A wire network of four cells at flux 1/5 per square

· 1 · ·
2 3 3 3
3 3 3 3
4 · · ·

Equal digits mark the unit squares of one cell, and thin wires follow the cells' outlines. With f = 1/5 flux quanta per square, bound the lowest eigenvalue λ of (−i d/ds − a)², where a is the vector potential along a wire and junctions are Kirchhoff. In a superconductor, λ sets the Little–Parks shift of Tc.

Bounds are rounded outwards (lower ones down, upper ones up). Percentages come from the printed bounds.

From the picture's lower left corner, the junctions are at A(1, 3), B(2, 3), C(0, 2), D(0, 1), E(1, 1). A ring of length P whose flux is δ from an integer costs at least (2πδ/P)². Share out each wire's kinetic energy among rings:

cells enclosed | wires | P | flux | level | share | share×level ≥
1 | AB AB′ | 4 | 1/5 | π²/100 | 1/3 | 0.0328
2 | AC AC′ | 4 | 1/5 | π²/100 | 1/3 | 0.0328
4 | DE DE′ | 4 | 1/5 | π²/100 | 1/3 | 0.0328
1, 3 | AB′ AC BE CD DE | 14 | 8/5 | 4π²/1225 | 1/3 | 0.0107
2, 3 | AB AC′ BE CD DE | 12 | 8/5 | π²/225 | 1/3 | 0.0146
3, 4 | AB AC BE CD DE′ | 14 | 8/5 | 4π²/1225 | 1/3 | 0.0107

No wire's shares may exceed 1 in all, and each wire collects share×level from every ring through it. The phase θ is for later.

wire | cells beside it | ℓ | θ = 2πf∫x dy | share used | cost per probability
AB | 1, 3 | 1 | 0 | 1 | 0.0328 + 0.0146 + 0.0107 = 0.0581
AB′ | 1 | 3 | −2π/5 | 2/3 | 0.0328 + 0.0107 = 0.0435
AC | 2, 3 | 2 | −2π/5 | 1 | 0.0328 + 0.0107 + 0.0107 = 0.0542
AC′ | 2 | 2 | 0 | 2/3 | 0.0328 + 0.0146 = 0.0474
BE | 3 | 7 | −16π/5 | 1 | 0.0107 + 0.0146 + 0.0107 = 0.0360
CD | 3 | 1 | 0 | 1 | 0.0107 + 0.0146 + 0.0107 = 0.0360
DE | 3, 4 | 1 | 0 | 1 | 0.0328 + 0.0107 + 0.0146 = 0.0581
DE′ | 4 | 3 | 2π/5 | 2/3 | 0.0328 + 0.0107 = 0.0435

The cheapest wire bounds the whole, so λ ≥ 0.0360, set by BE and CD. From above, London's trial state has constant modulus. If its phase winds (0, 0, 2, 0) times around the cells, its loop currents 2πj obey Kirchhoff's equations, with lengths as resistances and winding − flux as the source:

4j₁ − j₃ = −1/5
4j₂ − 2j₃ = −1/5
−j₁ − 2j₂ + 12j₃ − j₄ = 2 − 7/5
−j₃ + 4j₄ = −1/5

Thus j = (−17, −13, 16, −17)/420, and Σj×(right side) = 19/420. Times 4π², over the total length 20, this gives λ ≤ 0.08930. The windings (0, 0, 1, 0) give the next-lowest value, 0.1269.

Solving on each wire gives an exact count. The levels below k² number Σ⌊kℓ/π⌋ plus the negative pivots of the Hermitian matrix with diagonal Σ cot kℓ and off-diagonals −Σexp(iθ)/sin kℓ.

Here every kℓ is below π, so only the pivots count.

k | pivots, A to E | count
0.2853 | 7.39, 1.49, 3.40, 3.98, 0.0034 | 0
0.2854 | 7.39, 1.48, 3.40, 3.97, −0.00082 | 1

The count gives 0.081396 ≤ λ ≤ 0.081454. The rings reach 44% of that upper bound, and London's exceeds it by 9.6%.

The three methods at this and other fields:

flux f | rings' bound, best shares | λ | London's bound | windings
1/20 | 0.0208 | 0.0314 to 0.0315 | 0.0338 | (0, 0, 0, 0)
1/10 | 0.0123 | 0.0221 to 0.0222 | 0.0224 | (0, 0, 1, 0)
1/5 | 0.0372 | 0.081396 to 0.081454 | 0.0893 | (0, 0, 2, 0)
3/10 | 0.0401 | 0.103 to 0.104 | 0.164 | (0, 0, 2, 0)
2/5 | 0.0316 | 0.114 to 0.115 | 0.245 | (0, 0, 3, 0)
1/2 | 0.0652 | 0.120 to 0.121 | 0.371 | (0, 0, 4, 0)